Young-diagram inequalities for the SU(4) AB₂ chain

For each n ∈ ℤ, the sites aₙ, bₙ and cₙ have four states (colours), P swaps two sites, and

H = Σₙ [P(aₙ, bₙ) + P(aₙ, cₙ) + P(bₙ, aₙ₊₁) + P(cₙ, aₙ₊₁)].

Bound the ground-state energy per cell, e, in exact rationals.

Bounds and percentage ranges are rounded outwards (lower ends down, upper ends up), but values after ≈ are rounded to the nearest. The gap and percentages come from the printed bounds.

Averaged over n, let x = ⟨P(aₙ, bₙ) + P(aₙ, cₙ) + P(bₙ, aₙ₊₁) + P(cₙ, aₙ₊₁)⟩/4, so that e = 4x. A block here is two groups of sites, with one coupling inside each and one between them. The sum P(A) of all swaps in a group equals Σ(column − row) over the boxes of its Young diagram, which has at most four rows and is written by row lengths. The swaps across are P(A; B) = P(A ∪ B) − P(A) − P(B), and α⊗β → γ gives the diagrams of A, B and A ∪ B. A block's lowest level, averaged over its images under the lattice's symmetries, is a linear inequality on the means, and a linear program combines these.

Single bonds give x ≥ −1, so e ≥ −4. Such blocks of three or four gain nothing in x alone.

Blocks of five sites:
- P(b₁, c₁, b₂, c₂; a₂) is least for [211]⊗[1] → [2111], at −5 + 2 = −3, so x ≥ −3/4 (the last optimum had −1).
Then e = 4x ≥ −3. An optimal point is x = −3/4. Such blocks of six gain nothing in x alone.

All two-group blocks of up to six among seven consecutive sites (ordered a₁, b₁, c₁, a₂, …), with 9 unknowns, give e ≥ −260/89 ≈ −2.9213 from 5 inequalities, a separate certificate that is not printed.

From above, take products of antisymmetrized blocks. A swap is −1 inside one, and between blocks its mean is the chance of equal colours. Periods of 1, 2, 3 and 4 cells were searched.
- Single sites, repeated every cell: give colour 1 to a₁ and colour 2 to b₁, c₁. Then x = 0, so e ≤ 0.
- Pairs, repeated every four cells: antisymmetrize a₂b₂ in colours {1, 2}, c₂a₃ in colours {3, 4}, a₄b₄ in colours {3, 4} and c₄a₅ in colours {1, 2}; give colour 1 to b₃, c₃ and colour 3 to b₁, c₁. Then x = (12×0 − 4×1)/16 = −1/4, so e ≤ −1.
- Up to four sites, repeated every four cells: antisymmetrize a₁b₁c₁a₂ in a singlet, b₂c₂a₃b₃ in a singlet and c₃a₄b₄c₄ in a singlet. Then x = (−10×1 + 6×1/4)/16 = −17/32, so e ≤ −17/8 = −2.125.

Numerically, weighted clusters of 8 sites certify e ≥ −2.753 (2 s for the best cluster tried), and a matrix-product state of bond dimension 32 certifies e ≤ −2.479 (7 s). The gap between the rational bounds −260/89 (from all two-group blocks) and −17/8 is 0.796, about 23% of the best upper bound's depth below the infinite-temperature energy of 1. By the numerical bounds, the rational lower bound's own error is 21 to 56% of that gap.

The matrix-product state has x = −0.620 (uncertified).